A lower bound from overlapping impurity models for an eight-site piece of the square lattice in the attractive Hubbard model

The sites, with one orbital each, lie on a square grid:

 1   2   3
     4   5   6
         7   8

The nine nearest-neighbour bonds are 1–2–3, 4–5–6, 7–8, 2–4, 3–5, 5–7 and 6–8. The Hamiltonian is H = −t Σ hᵢⱼ + U Σ nᵢ↑nᵢ↓, where hᵢⱼ = Σσ (c†ᵢσ cⱼσ + h.c.) hops along a bond. Here t = 1 and U = −2, so energies are in units of t.

We bound E₀, the lowest energy of this finite lattice model with seven electrons, by writing H as small impurity models plus free electrons.

Bounds are rounded outwards (lower ones down, upper ones up, after a tiny safety margin that can shift even round values). Gaps and their percentages come from the printed numbers.

The one-electron levels are ±2.490, ±1.595, ±0.503 and 0 (twice), so seven free electrons leave an open shell, with one in the two orbitals at 0. The best determinant found gives −12.377 and a Lanczos vector of spin 1/2 over 3920 determinants gives E₀ ≤ −12.749. The difference, 0.372, serves as the correlation energy.

Let P be the spin-summed density matrix of free electrons at a temperature τ. For τ = 0.3, the best of seven tried for single sites, the chemical potential is −0.20 and the occupations, each rounded from its full value, are over 1.99, 1.98, 1.47, 0.68 (×2), 0.18, 0.01 and under 0.01. In P, site i is tied to just one other orbital, its bath fᵢ ∝ Σ Pᵢⱼcⱼ over j ≠ i. Since −2n↑n↓ = −(n − 1)² − (n − 1), we take from H, for each site, the two-orbital piece −(nᵢ − 1)² − vΣσ(c†ᵢσfᵢσ + h.c.) + a(nᵢ − 1) + b(Σσ f†ᵢσfᵢσ − 1), with fᵢ normalized. What remains has no interaction, and the lowest energies of all the parts add up to a lower bound, although the fᵢ overlap. A piece's lowest energy is taken over all electron numbers. Below, fᵢ is row i of 100P, rounded and without its smallest entries, for the first of the equivalent sites; v, a and b are tuned; and the slack is the piece's mean in the symmetry-averaged trial state less its bound.

sites | fᵢ ∝ | v | a | b | energy ≥ | slack
1 | 69c₂ − 25c₅ + 16c₈ + 5c₃ + 5c₄ | 0.25 | 0.11 | 0.1 | −1.2101 | 0.057
2 | 69c₁ + 44c₃ + 44c₄ − 10c₆ − 10c₇ + 5c₅ − 5c₈ | 0.58 | −0.37 | −0.38 | −1.7633 | 0.061
3, 4 | 46c₅ + 44c₂ − 18c₈ + 14c₄ + 5c₁ | 0.26 | −0.1 | −0.13 | −1.2301 | 0.346
5 | 46c₃ + 46c₄ + 39c₆ + 39c₇ − 25c₁ + 7c₈ + 5c₂ | 0.39 | −0.14 | −0.15 | −1.4267 | 0.115
6, 7 | 56c₈ + 39c₅ + 15c₇ − 10c₂ | 0.28 | −0.11 | −0.15 | −1.2601 | 0.112
8 | 56c₆ + 56c₇ − 18c₃ − 18c₄ + 16c₁ + 7c₅ − 5c₂ | 0.34 | 0 | 0 | −1.3441 | 0.085

The 8 pieces add up to at least −10.7246. H's one-body matrix less theirs has eigenvalues e = −1.128, −0.196, −0.010, −0.003, −0.002 (twice), 1.098 and 2.053, and the remainder is Σ e(n − 1) over those orbitals, plus (U/2)(7 − 8) = 1. With 7 electrons Σ e(n − 1) is at least −4.482, so E₀ ≥ 1 − 4.482 − 10.7246 = −14.2066. The 8 pieces' slacks add up to 1.234, which is 85% of the 1.4576 between this and the upper bound.

With P unrounded, τ sets how far the baths reach. A piece can also be a bond with its baths (orthogonalized to it and each other), any one-body terms and tuned shares of U. Each bound is found and verified in about 0.1 s for sites and 0.3 s for bonds, and gaps are shares of the correlation energy.

τ | neighbours' share of Σ Pᵢⱼ², i ≠ j | E₀ ≥ from 8 sites | gap | E₀ ≥ from 9 bonds | gap
0.1 | 82% | −14.234 | 399% | −13.701 | 256%
0.2 | 87% | −14.197 | 389% | −13.703 | 256%
0.3 | 91% | −14.169 | 382% | −13.693 | 254%
0.5 | 95% | −14.217 | 395% | −13.657 | 244%
0.7 | 97% | −14.318 | 422% | −13.639 | 239%
1 | 99% | −14.401 | 444% | −13.637 | 239%
2 | 99.7% | −14.491 | 468% | −13.671 | 248%

At τ = 1, the 14 connected triples with their baths (up to six orbitals, 15 s) give E₀ ≥ −13.390, a gap of 172%. Without baths, the bounds and gaps are −16.179 (922%) for sites, −15.289 (683%) for bonds, −14.601 (498%) for triples and −13.838 (293%) for connected sets of four. At best, −13.390 ≤ E₀ ≤ −12.749. At other U, the best of those temperatures give:

U | best determinant | E₀ ≤ | τ | E₀ ≥ from sites | gap | τ | E₀ ≥ from bonds | gap
−0.5 | −9.9327 | −9.9641 | 0.1 | −10.2744 | 988% | 0.1 | −10.1782 | 682%
−1 | −10.698 | −10.822 | 0.1 | −11.487 | 536% | 0.5 | −11.280 | 369%
−4 | −16.716 | −17.414 | 0.7 | −19.866 | 351% | 2 | −18.905 | 214%
−8 | −27.261 | −28.163 | 2 | −31.905 | 415% | 2 | −31.017 | 316%